Limits on short-range order in an alloy on the body-centred tetragonal lattice

The infinite body-centred tetragonal lattice consists of the integer points (x, y, z) with all three coordinates even or all odd, with metric R² = x² + y² + 3z². A fraction θ of the sites hold solute atoms (n = 1), and the rest host atoms (n = 0). Each symmetry class of pairs has a mean P = ⟨nᵢnⱼ⟩ and a Warren–Cowley parameter α = (P − θ²)/(θ − θ²).

class | R² | example | pairs per site
1 | 4 | (0,0,0) to (2,0,0) | 2
2 | 5 | (0,0,0) to (1,1,1) | 4
3 | 8 | (0,0,0) to (2,2,0) | 2
5 | 13 | (0,0,0) to (3,1,1) | 8

Bound α₅ from both sides, over all arrangements with (θ, α₁, α₂, α₃) = (1/2, 0.35, −0.05, 0.8), (1/3, 0.2, −0.35, −0.3), (2/5, −0.5, 0.25, 0.5), (1/2, −0.6, −0.15, 0.75) or (2/5, 0.05, −0.3, −0.5).

An inequality that holds in every state of a small cluster can be averaged over all the cluster's symmetry images. That makes it a linear constraint on the moments (θ, P₁, P₂, P₃, P₅) in any configuration, periodic or not. Below, a, b, c, … are the values on a cluster's sites, in order, and brackets give the classes of their pairs. Coexisting domains of periodic structures attain any weighted mean of their moments.

For (1/2, 0.35, −0.05, 0.8), P = (1 + α)/4.
Trivially P₁ ≥ 0, so α₁ ≥ −1. Let I be solute atoms only where x − y ≡ 0 mod 4 (2-site cell, space group Cmmm), with moments (1/2, 0, 1/4, 1/2, 1/4). Pure I attains it.
On the pair a (0,0,0), b (2,0,0) [in class 1], L₁ = ⟨b(1−a)⟩ = θ − P₁ ≥ 0.
P₁ = θ − L₁ ≤ 1/2, so α₁ ≤ 1. Let II be the pure host, with moments (0, 0, 0, 0, 0). Let III be the pure solute, with moments (1, 1, 1, 1, 1). The mixture (1/2) II + (1/2) III attains it.

Now fix α₁ = 0.35, so that P₁ = 27/80.
On the triangle a (0,0,0), b (2,0,0), c (1,1,1) [ab in class 1; ac, bc in 2], the integer N = a+b+c has ⟨N⟩ = 3θ and ⟨N²⟩ = 3θ + 2P₁ + 4P₂, so (N−1)(N−2) ≥ 0 gives L₂ = 1 − 3θ + P₁ + 2P₂ ≥ 0.
P₂ = (3θ + L₂ − 1 − P₁)/2 ≥ 13/160, so α₂ ≥ −27/40. Let IV be solute atoms only where x ≡ 0 mod 2 (2-site cell, space group P4/mmm), with moments (1/2, 1/2, 0, 1/2, 0). The mixture (13/40) I + (27/40) IV attains it.
On the sites of L₂, (a+b−c)(a+b−c−1) ≥ 0 gives L₃ = θ + P₁ − 2P₂ ≥ 0.
P₂ = (θ + P₁ − L₃)/2 ≤ 67/160, so α₂ ≤ 27/40. The mixture (27/80) II + (13/40) I + (27/80) III attains it.

Now fix α₂ = −0.05, so that P₁ = 27/80 and P₂ = 19/80.
On (0,0,0), (2,0,0), (0,2,0) [ab, ac in 1; bc in 3], (b+c−a)(b+c−a−1) ≥ 0 gives L₄ = θ − 2P₁ + P₃ ≥ 0.
P₃ = 2P₁ + L₄ − θ ≥ 7/40, so α₃ ≥ −3/10. Let V be solute atoms only where x − z ≡ 0 mod 4 (2-site cell, space group C2/m), with moments (1/2, 1/4, 1/4, 0, 1/4). The mixture (3/40) II + (13/20) V + (1/5) IV + (3/40) III attains it.
On (0,0,0), (2,2,0) [in class 3], L₅ = ⟨a(1−b)⟩ = θ − P₃ ≥ 0.
P₃ = θ − L₅ ≤ 1/2, so α₃ ≤ 1. The mixture (5/32) II + (13/40) I + (29/80) IV + (5/32) III attains it.

Now fix α₃ = 0.8, so that P₁ = 27/80, P₂ = 19/80 and P₃ = 9/20.
On (−2,0,0), (0,2,0), (1,1,1) [bc in 2; ab in 3; ac in 5], (a−b+c)(a−b+c−1) ≥ 0 gives L₆ = θ − P₂ − P₃ + P₅ ≥ 0.
P₅ = P₂ + P₃ + L₆ − θ ≥ 3/16, so α₅ ≥ −1/4. Let VI be solute atoms only where x − y ≡ 0, 2 mod 8 (4-site cell, space group Cmme), with moments (1/2, 1/4, 3/8, 1/4, 1/8). The mixture (17/160) II + (9/40) I + (1/5) VI + (29/80) IV + (17/160) III attains it.
On the sites of L₆, (b+c−a)(b+c−a−1) ≥ 0 gives L₇ = θ + P₂ − P₃ − P₅ ≥ 0.
P₅ = θ + P₂ − P₃ − L₇ ≤ 23/80, so α₅ ≤ 3/20. Let VII be solute atoms only where 3x − y ≡ 0, 2 mod 8 (4-site cell, space group Imma), with moments (1/2, 1/4, 1/8, 1/4, 3/8). The mixture (5/32) II + (9/40) I + (1/5) VII + (21/80) IV + (5/32) III attains it. These bounds on α₅ span 20% of a lone pair's range, −1 to 1.

For (1/3, 0.2, −0.35, −0.3), P = (1 + 2α)/9, so P₁ = 7/45, P₂ = 1/30 and P₃ = 2/45.
On the tetrahedron a (2,0,0), b (0,2,0), c (−1,−1,1), d (1,1,1) [ad, bd in 2; ab, cd in 3; ac, bc in 5], N = a+b+c+d has ⟨N⟩ = 4θ and ⟨N²⟩ = 4θ + 4P₂ + 4P₃ + 4P₅, so (N−1)(N−2) ≥ 0 gives L₈ = 1 − 4θ + 2P₂ + 2P₃ + 2P₅ ≥ 0.
P₅ = (4θ + L₈ − 1 − 2P₂ − 2P₃)/2 ≥ 4/45, so α₅ ≥ −1/10. Let VIII be solute atoms only at (0,0,0), with periods (0,2,0), (4,0,0), (2,0,2) (4-site cell, space group Cmmm), with moments (1/4, 1/8, 0, 0, 0). Let IX be solute atoms only at (0,0,0), (0,4,0), (1,3,1), (0,0,2), with periods (4,0,0), (2,0,2), (1,7,1) (14-site cell, space group C2/m), with moments (2/7, 1/14, 1/28, 0, 5/56). Let X be solute atoms only where y ≡ 0 mod 3 (3-site cell, space group Immm), with moments (1/3, 1/6, 0, 0, 1/6). Let XI be solute atoms only at (0,0,0), (2,0,0), (1,1,3), with periods (4,0,0), (0,4,0), (2,2,2) (8-site cell, space group C2/m), with moments (3/8, 1/8, 1/8, 0, 1/8). Let XII be solute atoms only at (0,0,0), (2,0,0), (0,2,0), with periods (4,0,0), (0,4,0), (2,2,2) (8-site cell, space group I4/mmm), with moments (3/8, 1/4, 0, 1/4, 0). The mixture (4/27) VIII + (14/135) IX + (1/3) X + (32/135) XI + (8/45) XII only reaches −3/40.
On (0,0,0), (3,1,1), (1,3,1) [bc in 3; ab, ac in 5], (b+c−a)(b+c−a−1) ≥ 0 gives L₉ = θ + P₃ − 2P₅ ≥ 0.
P₅ = (θ + P₃ − L₉)/2 ≤ 17/90, so α₅ ≤ 7/20. Let XIII be solute atoms only where 2x + y ≡ 0, 2 mod 5 (5-site cell, space group C2/m), with moments (2/5, 1/10, 1/10, 1/10, 1/4). The mixture (4/45) II + (2/3) X + (4/27) XIII + (4/45) VII + (1/135) III attains it. These bounds on α₅ span 30% of a lone pair's range, −1/2 to 1.

For (2/5, −0.5, 0.25, 0.5), P = (4 + 6α)/25, so P₁ = 1/25, P₂ = 11/50 and P₃ = 7/25.
P₅ = P₂ + P₃ + L₆ − θ ≥ 1/10, so α₅ ≥ −1/4. Let XIV be solute atoms only where x − y ≡ 0 mod 3 (3-site cell, space group Fmmm), with moments (1/3, 0, 1/6, 1/6, 0). The mixture (18/25) XIV + (6/25) I + (1/25) III attains it.
On a (0,0,0), b (2,0,0), c (0,2,0), d (−1,1,1), e (1,1,1) [ab, ac, de in 1; ad, ae, be, cd, ce in 2; bc in 3; bd in 5], N = a+b+c−d−e has ⟨N⟩ = θ and ⟨N²⟩ = 5θ + 6P₁ − 10P₂ + 2P₃ − 2P₅, so N(N−1) ≥ 0 gives L₁₀ = 2θ + 3P₁ − 5P₂ + P₃ − P₅ ≥ 0.
P₅ = 2θ + 3P₁ − 5P₂ + P₃ − L₁₀ ≤ 1/10, so α₅ ≤ −1/4. The mixture (18/25) XIV + (6/25) I + (1/25) III attains it. That forces α₅ = −1/4.

For (1/2, −0.6, −0.15, 0.75), P = (1 + α)/4, so P₁ = 1/10, P₂ = 17/80 and P₃ = 7/16.
On a (0,0,0), b (2,0,0), c (0,2,0), d (2,2,0), e (1,−1,1), f (−1,1,1), g (1,1,1) [ab, ac, bd, cd, eg, fg in 1; ae, af, ag, be, bg, cf, cg, dg in 2; ad, bc, ef in 3; bf, ce, de, df in 5], N = a+b+c+d+e+f+g has ⟨N⟩ = 7θ and ⟨N²⟩ = 7θ + 12P₁ + 16P₂ + 6P₃ + 8P₅, so (N−3)(N−4) ≥ 0 gives L₁₁ = 6 − 21θ + 6P₁ + 8P₂ + 3P₃ + 4P₅ ≥ 0.
P₅ = (21θ + L₁₁ − 6 − 6P₁ − 8P₂ − 3P₃)/4 ≥ 71/320, so α₅ ≥ −9/80. Let XV be solute atoms only where 3x + 2y + 3z ≡ 0, 2, 8 mod 12 (6-site cell, space group C2), with moments (1/2, 1/4, 1/6, 1/6, 7/24). The mixture (29/40) I + (3/40) XV + (3/40) V + (1/8) IV attains it.
P₅ = θ + P₂ − P₃ − L₇ ≤ 11/40, so α₅ ≤ 1/10. The mixture (1/80) II + (27/40) I + (1/4) VII + (1/20) IV + (1/80) III attains it. These bounds on α₅ span 11% of a lone pair's range, −1 to 1.

For (2/5, 0.05, −0.3, −0.5), P = (4 + 6α)/25, so P₁ = 43/250, P₂ = 11/125 and P₃ = 1/25.
On the octahedron a (0,0,0), b (2,0,0), c (0,2,0), d (1,−1,1), e (−1,1,1), f (1,1,1) [ab, ac, df, ef in 1; ad, ae, af, bd, bf, ce, cf in 2; bc, de in 3; be, cd in 5], N = a+b+c+d+e+f has ⟨N⟩ = 6θ and ⟨N²⟩ = 6θ + 8P₁ + 14P₂ + 4P₃ + 4P₅, so (N−2)(N−3) ≥ 0 gives L₁₂ = 3 − 12θ + 4P₁ + 7P₂ + 2P₃ + 2P₅ ≥ 0.
P₅ = (12θ + L₁₂ − 3 − 4P₁ − 7P₂ − 2P₃)/2 ≥ 26/125, so α₅ ≥ 1/5. Let XVI be solute atoms only at (0,0,0), (1,3,1), (0,0,2), (0,4,2), (1,−1,3), (1,3,3), with periods (4,0,0), (2,0,2), (1,7,1) (14-site cell, space group C2/m), with moments (3/7, 5/28, 1/7, 0, 3/14). Let XVII be solute atoms only at (0,−4,0), (0,−2,0), (−4,0,0), (−2,0,0), (0,0,0), (2,0,0), (4,0,0), (6,0,0), (0,2,0), (0,4,0), (0,6,0), (−3,1,1), (1,3,1), with periods (0,0,2), (7,3,1), (−3,7,−1) (29-site cell, space group I4/m), with moments (13/29, 6/29, 4/29, 2/29, 13/58). The mixture (81/250) X + (4/25) XIII + (21/125) XVI + (87/250) XVII attains it.
P₅ = (θ + P₃ − L₉)/2 ≤ 11/50, so α₅ ≤ 1/4. The mixture (9/25) X + (4/25) XIII + (42/125) XVI + (12/125) VII + (6/125) V attains it. These bounds on α₅ span 3.0% of a lone pair's range, −2/3 to 1. They rule out α₅ = 0.

The searches whose results were kept took 3 s.